Intermediate Hamiltonians for a deep Gaussian cluster potential with Coulomb repulsion

In the continuum in three dimensions, H = −10.4∇² + V(r), in MeV and fm, with V(r) = −120e^(−0.2r²) + 6 erf(0.75r)/r. Bound the lowest level E with ℓ = 0 and with ℓ = 1, by splitting off a solvable Coulomb Hamiltonian H₀ and projecting the rest on N functions. Errors, in brackets, are relative to the binding energy.

Bounds are rounded outwards (lower ones down, upper ones up), and the Sturmians' κ and Z in the safe direction. Errors come from the printed numbers.

Write H = H₀ + W with W > 0. By Cauchy–Schwarz, W ≥ Σ|i⟩(B⁻¹)ᵢⱼ⟨j| for any N functions, where Bᵢⱼ = ⟨i|1/W|j⟩. Bazley takes H₀'s lowest eigenstates, so the levels are bounded below by those of an N×N matrix, but capped at the first level of H₀ that is left out. Ritz's upper bound uses ⟨i|W|j⟩ in place of B⁻¹. Integrals and eigenvalues are enclosed in interval arithmetic, and errors are measured from the middle of a validated node count's interval. The tables give that matrix's lowest eigenvalue, the cap, and the resulting bounds.

For ℓ = 0, −72.402998 < E < −72.402997, and the next level is between −27.47 and −27.46. The base potential −116/r leaves W = 116/r + 6 erf(0.75r)/r − 120e^(−0.2r²). H₀'s levels begin −4205/13, −4205/52 and −4205/117, and its first two reduced radial functions are r e^(−145r/26) and (1 − 145r/52)r e^(−145r/52). In the first, ⟨1/W⟩ ≈ 0.00380547, whose inverse 262.780 replaces ⟨W⟩ ≈ 534.173. For N = 2, with normalized functions, B ≈ [[0.00380547, −0.00407575], [−0.00407575, 0.0831339]] and B⁻¹ ≈ [[277.342, 13.5971], [13.5971, 12.6954]].
N | matrix's lowest | cap | lower | Ritz | lower, next level
1 | −60.68 | −4205/52 | −80.9 (12%) | 211 (391%) | −80.9 (195%)
2 | −74.65 | −4205/117 | −74.7 (3.2%) | −71.60 (1.1%) | −39.7 (45%)
3 | −74.61 | −4205/208 | −74.7 (3.2%) | −71.61 (1.1%) | −38.2 (39%)
4 | −74.55 | −841/65 | −74.6 (3.0%) | −71.63 (1.1%) | −36.5 (33%)
6 | −74.50 | −4205/637 | −74.5 (2.9%) | −71.64 (1.1%) | −35.1 (28%)
The cap sets the lower bound on E at N = 1.

The deeper base −380/r, tuned for N = 6, has the levels −45125/13, −45125/52 and −45125/117. In its lowest state, ⟨1/W⟩ ≈ 0.00022349542, whose inverse 4474.36 replaces ⟨W⟩ ≈ 6827.59. For N = 2, with normalized functions, B ≈ [[0.000223495, −0.0000880906], [−0.0000880906, 0.000974053]] and B⁻¹ ≈ [[4639.76, 419.607], [419.607, 1064.59]].
N | matrix's lowest | cap | lower | Ritz | lower, next level
1 | 1003.2 | −45125/52 | −868 (1100%) | 3357 (4740%) | −868 (3060%)
2 | 40.7 | −45125/117 | −386 (433%) | 106 (246%) | −386 (1310%)
3 | −60.89 | −45125/208 | −217 (200%) | −51.5 (29%) | −217 (690%)
4 | −72.612 | −1805/13 | −138.9 (92%) | −71.84 (0.78%) | −139 (406%)
6 | −72.740 | −45125/637 | −72.74 (0.47%) | −72.18 (0.31%) | −70.9 (158%)
The cap sets the lower bound on E at N = 1, 2, 3 and 4.

Bound Coulomb states are not complete, but the Sturmians Sₙ, which are r e^(−κr) times Laguerre polynomials orthonormal in the weight 1/r, are. With a base −Z/r, they make H₀ + 10.4κ² diagonal, with entries 20.8κ(n + 1) − Z for n = 0, 1, …. Projecting W on Sₙ/r then proves E ≥ −10.4κ² if that diagonal plus B⁻¹ is positive, and no omitted entry is negative. Any Z ≥ 110 keeps W positive, and Z is taken about as large as the omitted entries allow. The Ritz column uses its own κ, at which −10.4κ² is its result. For N = 1, κ = 2.79 and Z = 116 give the entries −57.968 and 0.064, and B⁻¹ ≈ 63.8294 lifts the first to 5.9. For N = 2, κ = 2.6428 and Z = 164 give the entries −109.02976, −54.05952 and 0.91072. Then B ≈ [[0.00848316, −0.00215316], [−0.00215316, 0.0117623]], and the sum [[14.5947, 22.6302], [22.6302, 35.1005]] has determinant 0.16.
N | κ | Z | lower | Sturmian Ritz | time
1 | 2.79 | 116 | −81.0 (12%) | −51.2 (29%) | 80 ms
2 | 2.6428 | 164 | −72.64 (0.33%) | −70.7 (2.4%) | 0.2 s
3 | 2.6389 | 219 | −72.424 (0.029%) | −72.13 (0.38%) | 0.3 s
4 | 2.638611 | 274 | −72.4076 (0.0064%) | −72.366 (0.051%) | 0.5 s
6 | 2.6385299 | 384 | −72.40314 (0.00020%) | −72.40220 (0.0011%) | 1.0 s
From below, two Sturmians beat the best result with six bound states.

For ℓ = 1, −46.963161 < E < −46.963160, and the next level is between −10.27 and −10.26. With the base −116/r, H₀'s levels begin −4205/52, −4205/117 and −4205/208, and its first two reduced radial functions are r²e^(−145r/52) and (1 − 145r/156)r²e^(−145r/78). In the first, ⟨1/W⟩ ≈ 0.0557113, whose inverse 17.9497 replaces ⟨W⟩ ≈ 65.7410. For N = 2, with normalized functions, B ≈ [[0.0557113, −0.0381725], [−0.0381725, 0.0967031]] and B⁻¹ ≈ [[24.6044, 9.71232], [9.71232, 14.1748]].
N | matrix's lowest | cap | lower | Ritz | lower, next level
1 | −62.92 | −4205/117 | −63.0 (34%) | −15.1 (68%) | −36.0 (251%)
2 | −58.81 | −4205/208 | −58.9 (25%) | −40.1 (15%) | −20.3 (98%)
3 | −57.06 | −841/65 | −57.1 (22%) | −42.5 (9.5%) | −19.3 (88%)
4 | −56.21 | −4205/468 | −56.3 (20%) | −43.3 (7.8%) | −19.3 (88%)
6 | −55.45 | −4205/832 | −55.5 (18%) | −43.9 (6.5%) | −19.3 (88%)

The deeper base −290/r, tuned for N = 6, has the levels −105125/208, −105125/468 and about −126.352. In its lowest state, ⟨1/W⟩ ≈ 0.001481662, whose inverse 674.918 replaces ⟨W⟩ ≈ 899.355. For N = 2, with normalized functions, B ≈ [[0.001481662, −0.0006542765], [−0.0006542765, 0.004533304]] and B⁻¹ ≈ [[720.860, 104.039], [104.039, 235.605]].
N | matrix's lowest | cap | lower | Ritz | lower, next level
1 | 169.5 | −224.626 | −225 (379%) | 394 (939%) | −225 (2090%)
2 | −32.65 | −126.352 | −126.4 (169%) | −17.9 (62%) | −127 (1140%)
3 | −46.96538 | −4205/52 | −80.9 (72%) | −46.948 (0.032%) | −80.9 (688%)
4 | −46.96860 | −56.1565 | −56.2 (20%) | −46.9577 (0.012%) | −56.2 (447%)
6 | −46.96861 | −31.5880 | −46.9687 (0.012%) | −46.9578 (0.011%) | −31.6 (208%)
The cap sets the lower bound on E at N = 1, 2, 3 and 4.

With Sturmians, the entries are 20.8κ(n + 2) − Z. For N = 1, κ = 2.152 and Z = 134 give the entries −44.4768 and 0.2848, and B⁻¹ ≈ 44.4887 lifts the first to 0.012. For N = 2, κ = 2.1287 and Z = 177 give the entries −88.44608, −44.16912 and 0.10784. Then B ≈ [[0.010946847, −0.0020523850], [−0.0020523850, 0.010901592]], and the sum [[6.24681, 17.8273], [17.8273, 50.9169]] has determinant 0.26.
N | κ | Z | lower | Sturmian Ritz | time
1 | 2.152 | 134 | −48.2 (2.6%) | −41.1 (12%) | 90 ms
2 | 2.1287 | 177 | −47.13 (0.36%) | −45.7 (2.7%) | 0.3 s
3 | 2.1261 | 221 | −47.012 (0.10%) | −46.75 (0.45%) | 0.5 s
4 | 2.12514 | 265 | −46.9687 (0.012%) | −46.82 (0.30%) | 0.6 s
6 | 2.12503 | 353 | −46.96383 (0.0014%) | −46.9576 (0.012%) | 0.9 s
From below, six Sturmians beat the best result with six bound states.